An electron in a nanocrystal of cubic symmetry with 50 facets

In nm, the crystal is cut out by x ≤ 4, x + y ≤ 5, x + y + z ≤ 7 and 3x + y + z ≤ 13, with their images under every permutation and sign change of x, y and z. Bound the lowest eigenvalue λ of the continuum −∇² with hard walls, and the confinement energy 38.1λ/m meV for an effective mass of m = 0.067 electron masses.

Bounds are rounded outwards (lower ones down, upper ones up). Gaps, percentages and energies in meV come from the printed bounds.

facet | copies | corners | area | distance from (0, 0, 0) | copies×area/distance
x = 4 | 6 | (4, 0, −1), (4, 1, 0), (4, 0, 1), (4, −1, 0) | 2 | 4 | 3
x + y = 5 | 12 | (3, 2, −2), (2, 3, −2), (1, 4, 0), (2, 3, 2), (3, 2, 2), (4, 1, 0) | 8√2 | 5√2/2 | 192/5
x + y + z = 7 | 8 | (3, 2, 2), (2, 3, 2), (2, 2, 3) | √3/2 | 7√3/3 | 12/7
3x + y + z = 13 | 24 | (4, 1, 0), (3, 2, 2), (4, 0, 1) | √11/2 | 13√11/11 | 132/13

The volume is 16 + 160 + 28/3 + 52 = 712/3, and a ball of that volume has a lower level (Faber–Krahn), so λ ≥ 0.6690. A trial state that is constant on scaled copies of the surface gives λ ≤ π²Σ(area/distance)/(3×volume) ≈ π²×53.2681/(3×237.333), at most 0.7384.

The section at height z or −z has the area S = 46 − 2z² for 0 ≤ z ≤ 1, 42 + 8z − 6z² for 1 ≤ z ≤ 2, 82 − 28z + 2z² for 2 ≤ z ≤ 3 and 82 − 28z + 2z² for 3 ≤ z ≤ 4. By Faber–Krahn in the plane it costs at least V = (2.4048255…)²π/S, so the lowest level of −f″ + Vf is a lower bound. With each slab's least V, integrate −f″ + Vf = 0.615f downwards from f(4) = 0:

down to z | largest S | V ≥ | −f′/f
3.75 | 5.125 | 3.54 | 4.24
3.5 | 8.500 | 2.13 | 2.27
3.25 | 12.13 | 1.49 | 1.60
3 | 16.00 | 1.13 | 1.24
2.75 | 20.13 | 0.902 | 1.00
2.5 | 24.50 | 0.741 | 0.826
2.25 | 29.13 | 0.623 | 0.686
2 | 34.00 | 0.534 | 0.568
1.75 | 37.63 | 0.482 | 0.468
1.5 | 40.50 | 0.448 | 0.381
1.25 | 42.63 | 0.426 | 0.305
1 | 44.00 | 0.412 | 0.236
0.75 | 44.88 | 0.404 | 0.173
0.5 | 45.50 | 0.399 | 0.113
0.25 | 45.875 | 0.396 | 0.057
0 | 46.00 | 0.394 | 0.0013

With no node and f still growing at the middle, λ ≥ 0.615. Among states even under x → −x, y → −y and z → −z, Liu's Crouzeix–Raviart bound (8590 faces) puts the first two levels above 0.655 and 1.93. Given the second, Lehmann–Goerisch turns each Ritz upper bound into a lower one, here with polynomials on 88 tetrahedra:

degree | functions | lower | upper | gap/upper | time
2 | 133 | 0.683 | 0.695 | 1.7% | 20 ms
3 | 430 | 0.68690 | 0.68757 | 0.097% | 60 ms
4 | 998 | 0.68710 | 0.68732 | 0.032% | 0.1 s
6 | 3299 | 0.687190 | 0.687229 | 0.0057% | 0.9 s

With 0.687190 ≤ λ ≤ 0.687229, the energy is 390.775 to 390.798 meV, of which Faber–Krahn proves 97% and the slices 89%. The lowest level that is odd under x → −x lies in [1.40146, 1.40210], by the same method, so it is 406.15 to 406.54 meV higher.